Sturmian bounds for H₈⁷⁺ as a cube

Nuclei 1–8 (charge 1) are 2.5 from the origin along (±1,±1,±1). They are held fixed. An electron in ℝ³, at distances r₁, …, r₈ from them, has H = −½Δ − 1/r₁ − … − 1/r₈ in atomic units. We enclose its ground energy E.

Bounds are rounded outwards (lower ones down, upper ones up). Gaps come from the printed bounds.

The point group Oh makes all 8 sites equivalent. The table gives the distances Rᵢⱼ, the potential of the other charges Zⱼ, and ⟨H⟩ (rounded up) in each nucleus's own 1s orbital. Distances, overlaps and matrices are shown rounded, but used unrounded.
site | to 1 | to 2 | to 3 | to 4 | to 5 | to 6 | to 7 | to 8 | Σ Zⱼ/Rᵢⱼ | 1s energy
1 | 0 | 2.89 | 2.89 | 4.08 | 2.89 | 4.08 | 4.08 | 5 | 1.97 | −2.46
Site 1 gives E ≤ −2.46, and merging all 8 units of charge gives E ≥ −32.

In the inner product of −½Δ + k²/2, k/rᵢ = Σₙ Pᵢₙ/n, where Pᵢₙ projects on the n² Sturmians of shell n about site i (hydrogen orbitals, all with exponent k). So H ≥ −k²/2 exactly when K = Σ ZᵢPᵢₙ/n is at most k (Birman–Schwinger). Past shell N, replacing 1/n by 1/(N+1) raises K and gives a lower bound on E, while replacing it by 0 gives an upper bound. As Σₙ Pᵢₙ = 1, either leaves a finite matrix.

For N = 1, K ≤ 4 + ½Σ ZᵢPᵢ₁, and that sum's nonzero eigenvalues are those of Mᵢⱼ = S(Rᵢⱼ)Zⱼ, with the overlap S(R) = (1+kR)e^(−kR). For a positive v, the top one lies between the least and greatest (Mv)ᵢ/vᵢ (Collatz–Wielandt). At k = 4.6, S(2.89) = 2.4×10⁻⁵ and the rest are under 0.0005. Each row sums to 1 + 3×2.4×10⁻⁵ + …, which unrounded is at most 1.001. So K ≤ 4 + 1.001/2 ≤ 4.6, and E ≥ −10.58.
For the upper bound, K ≥ Σ ZᵢPᵢ₁. At k = 1.35, S(2.89) = 0.099, S(4.08) = 0.026 and S(5) = 0.0091. Each row sums to 1 + 3×0.099 + 3×0.026 + 0.0091, which unrounded is at least 1.386. So K reaches 1.386 ≥ 1.35, and E ≤ −0.91125.

For N = 2, K ≤ 8/3 + Σ Zᵢ(2Pᵢ₁/3 + Pᵢ₂/6). The ground state is positive, hence symmetric, which leaves 3 functions: the 1s, the 2s and the 2p that points away from the centroid, each summed over equivalent sites and divided by the root of their number. With w = kR, overlaps along a bond are e^(−w) times −2w²/3 (1s, 2s), 1+w−2w²/3+w³/3 (2s, 2s), 2w(1+w)/3 (1s, facing 2p), w(1+w−w²)/3 (2s, facing 2p), 1+w−w³/3 (parallel 2pσ) and 1+w+w²/3 (2pπ). At k = 3.4, let G be the Gram matrix, and d be 3.4 − 8/3 divided by 2Zᵢ/3 or Zᵢ/6. Then G ≤ diag(d) proves K ≤ k.
G | 1s | 2s | 2p | d
1s | 1.002 | −0.011 | −0.007 | 1.1
2s | −0.011 | 1.045 | 0.028 | 4.4
2p | −0.007 | 0.028 | 1.023 | 4.4
diag(d) − G has the positive pivots 0.0982, 3.35 and 3.38, so E ≥ −5.78.

More shells, with k tuned, give these bounds in interval arithmetic. Only functions invariant under Oh are needed, as the ground state is positive.
N | functions | tail 8/(N+1) | lower | upper | gap/(−E) | time
1 | 1 | 4 | −10.2 | −0.9 | 323% | 20 ms
2 | 3 | 8/3 | −5.57 | −1.38 | 146% | 10 ms
3 | 6 | 2 | −3.82 | −1.93 | 66% | 10 ms
4 | 11 | 8/5 | −3.12 | −2.41 | 25% | 10 ms
6 | 27 | 8/7 | −2.911 | −2.826 | 3.0% | 10 ms
8 | 54 | 8/9 | −2.890 | −2.862 | 0.97% | 20 ms
12 | 150 | 8/13 | −2.8824 | −2.8752 | 0.25% | 70 ms
16 | 321 | 8/17 | −2.8809 | −2.8779 | 0.10% | 0.2 s
20 | 588 | 8/21 | −2.8803 | −2.8786 | 0.059% | 0.8 s
From N = 12 to 20 the gap falls like N^−2.8. The upper bound passes site 1's −2.46 by N = 6. An uncertified Ritz calculation in 380 Gaussians gives −2.8796.

A cut only misprices the weight beyond it. Here, uncertified, are the N = 20 trial state's weights ⟨Pᵢₙ⟩ in percent, the Gaussians' ⟨1/rᵢ⟩ = −∂E/∂Zᵢ, and the same derivative of the N = 2 lower bound.
site | n=1 | 2 | 3 | 4 | 5 | 6 | n>6 | ⟨1/rᵢ⟩ | at N=2
1 | 4.9 | 10.1 | 19.3 | 26.8 | 22.5 | 10.1 | 6.3 | 0.402 | 1.38
So ⟨−½Δ⟩ ≈ −2.880 + 8×0.402 ≈ 0.34.

Multiplying every length by t, at N = 20, with the nuclear repulsion U ≥ 7.896/t:
t | E | gap/(−E) | E + U at least
0.25 | [−9.00624, −9.00551] | 0.0081% | 22.5
0.5 | [−5.22371, −5.22287] | 0.016% | 10.5
0.75 | [−3.7037, −3.7024] | 0.035% | 6.82
1 | [−2.8803, −2.8786] | 0.059% | 5.01
1.25 | [−2.3646, −2.3621] | 0.11% | 3.95
1.5 | [−2.0129, −2.0092] | 0.18% | 3.25
2 | [−1.5737, −1.5643] | 0.60% | 2.37
E rises with t (Lieb–Simon), so each row's lower bound holds out to the next, starting from −32 at t = 0. That keeps E + U above hydrogen's −0.5 for all t ≤ 2.